First hole band in a continuum model of alternately twisted trilayer MoTe₂ at 2.5°, with a 5 meV bias

Take a moiré period of 8.1 nm and a mass of 0.6 mₑ, rounded so that a wave p = (h, j), in reciprocal vectors 60° apart, costs 51|p|² = 51(h² + hj + j²) meV. Summing over g = (1, 0), (−1, 1), (0, −1), and with illustrative couplings, one valley's holes see −10 Σ cos(g·r + 50°) + 2.5 in layer 1, −20 Σ cos(g·r − 50°) in layer 2 and −10 Σ cos(g·r + 50°) − 2.5 in layer 3. Tunnelling out of layer 2 multiplies by −9 Σ exp(iq·r), over q = (−1/3, −1/3), (2/3, −1/3), (−1/3, 2/3). Bloch vector k has p = k + G + K in layers 1 and 3 and k + G − K in layer 2, with K = (1/3, 1/3). G is any reciprocal vector. With bands E₁(k) ≤ E₂(k) ≤ …, bound the first one's width W and the gap Δ = min E₂ − max E₁, and test whether the band is topological.

Bounds not marked as approximate are rounded outwards (lower ones down, upper ones up), scaled squared distances up and margins down. Percentages and bounds on W and Δ come from the printed numbers.

The potential is at least −38.6 and the tunnelling at most 38.2 in norm, so H ≥ 51|p|² − 76.8. Using that on the waves beyond a cutoff, in the Schur complement, gives a lower matrix to set against Ritz's. At Γ and ±K, combine each wave with its turns by 120°, which takes (1, 0) to (−1, 1), and by 240°, weighted by 1, ωᵐ and ω²ᵐ, with ω = exp(2πi/3). H conserves this rotation index m, and the waves with |p|² ≤ 1/3 give these small matrices:

k | m | layer: diagonal entry | size of coupling | lowest level ≤ | with more waves
Γ | 0 | 1: 17 + 2.5 − 10 cos 50° ≈ 13.07; 2: 17 − 20 cos 50° ≈ 4.14; 3: 17 − 2.5 − 10 cos 50° ≈ 8.07 | 18, 18 | −18.39 | [−25.67, −25.66]
Γ | 1 | 1: 17 + 2.5 − 10 cos 170° ≈ 29.348; 2: 17 − 20 cos 170° ≈ 36.696; 3: 17 − 2.5 − 10 cos 170° ≈ 24.348 | 9, 9 | 17.66 | [4.47, 4.48]
Γ | 2 | 1: 17 + 2.5 − 10 cos 290° ≈ 16.08; 2: 17 − 20 cos 290° ≈ 10.16; 3: 17 − 2.5 − 10 cos 290° ≈ 11.08 | 9, 9 | −1.15 | [−3.83, −3.82]
K | 0 | 1: 17 + 2.5 − 10 cos 50° ≈ 13.072; 2: 0; 3: 17 − 2.5 − 10 cos 50° ≈ 8.072 | 9√3, 9√3 | −17.46 | [−28.71, −28.70]
K | 1 | 1: 17 + 2.5 − 10 cos 290° ≈ 16.08; 3: 17 − 2.5 − 10 cos 290° ≈ 11.08 | 0 | 11.08 | [4.27, 4.28]
K | 2 | 1: 17 + 2.5 − 10 cos 170° ≈ 29.35; 3: 17 − 2.5 − 10 cos 170° ≈ 24.35 | 0 | 24.35 | [9.10, 9.11]
−K | 0 | 1: 2.5; 2: 17 − 20 cos 50° ≈ 4.144; 3: −2.5 | 9√3, 9√3 | −20.23 | [−28.31, −28.30]
−K | 1 | 2: 17 − 20 cos 290° ≈ 10.16 | – | 10.16 | [1.00, 1.01]
−K | 2 | 2: 17 − 20 cos 170° ≈ 36.70 | – | 36.70 | [11.34, 11.35]

In the whole zone |k| ≤ 1/√3, and one lower matrix serves for all levels below 6 if the omitted waves lie higher:

waves | omitted waves at least | upper − lower for E₁ and E₂ at the corners
36 | 51(√(13/3) − 1/√3)² − 76.8 ≈ 39 | up to about 3.1
63 | 51(√(19/3) − 1/√3)² − 76.8 ≈ 115 | up to about 0.076
108 | 51(√(31/3) − 1/√3)² − 76.8 ≈ 278 | up to about 0.00043

The rotations and a mirror with complex conjugation leave 1/6 of the zone, a triangle with corners Γ = (0, 0), K′ = (2/3, −1/3) and K = (1/3, 1/3) (K′ is equivalent to −K). Cut it into cells, and let μ ≤ E₁ be the lower matrix's least eigenvalue. For any point c, μ − 51|k − c|² is concave in k, so its least value at the corners bounds the whole cell. With rounded entries, four triangles give E₁ ≥ −31.30:

corners | μ there | c | 51 × squared distance to c | least difference
Γ, (1/3, −1/6), (1/6, 1/6) | −25.67, −27.29, −27.45 | (0.23, 0.01) | 2.83, 1.21, 0.96 | −28.50
(1/6, 1/6), (1/3, −1/6), K | −27.45, −27.29, −28.71 | (0.33, 0.11) | 1.06, 3.86, 2.59 | −31.30
(1/3, −1/6), (1/2, 0), K | −27.29, −28.21, −28.71 | (0.33, 0.11) | 3.86, 1.14, 2.59 | −31.30
(1/3, −1/6), K′, (1/2, 0) | −27.29, −28.31, −28.21 | (0.54, −0.17) | 2.15, 1.13, 1.21 | −29.44

From above, freeze each cell's lowest state at its centre. Its energy is convex in k, so the corners prove E₁ ≤ −23.36:

corners | frozen state's energy there
Γ, (1/3, −1/6), (1/6, 1/6) | −23.72, −25.54, −25.66
(1/6, 1/6), (1/3, −1/6), K | −26.99, −23.36, −26.08
(1/3, −1/6), (1/2, 0), K | −23.89, −27.85, −25.57
(1/3, −1/6), K′, (1/2, 0) | −26.20, −27.06, −26.73

E₂ is bounded from below like E₁, after adding to the lower matrix a large multiple of the projector on the centre's lowest state, which has rank one. Conversely, E₁ ≤ −28.70148 at K, E₁ ≥ −25.66641 at Γ and E₂ ≤ −3.82050 at Γ, so Δ ≤ 21.84591 and W ≥ 3.03507. The slack is the distance to that, as a share of it. Now bisect the worst cell repeatedly, each half keeping its parent's bound if that is better. Here the corner values and distances aren't rounded.

triangles, at most | min E₁ ≥ | max E₁ ≤ | min E₂ ≥ | W ≤ | slack | time
4 | −31.22 | −23.36 | −4.91 | 7.86 | 159% | 0.3 s
16 | −28.86 | −25.58 | −3.83 | 3.28 | 8.1% | 1.3 s
64 | −28.70162 | −25.66639 | −3.82172 | 3.03523 | 0.0053% | 3.5 s

So 3.03507 ≤ W ≤ 3.03523 and 21.84467 ≤ Δ ≤ 21.84591 meV. The band is isolated, with Δ/W ≥ 7.1, and has m = 0, 0 and 0 at Γ, K and −K. Up to sign, their sum is the Chern number modulo 3, so that is a multiple of 3, perhaps zero.

As the bias (half of which is added to layer 1, and half taken from the last layer) varies from its 5 meV, these are the lowest state's m and the least margin by which it lies below the next:

bias | Γ | K | −K
0 | 0, by 21 | 0, by 33 | 0, by 25
5 | 0, by 21 | 0, by 32 | 0, by 25
15 | 0, by 21 | 0, by 30 | 0, by 26
40 | 0, by 17 | 0, by 22 | 0, by 28
80 | 0, by 12 | 0, by 14 | 0, by 36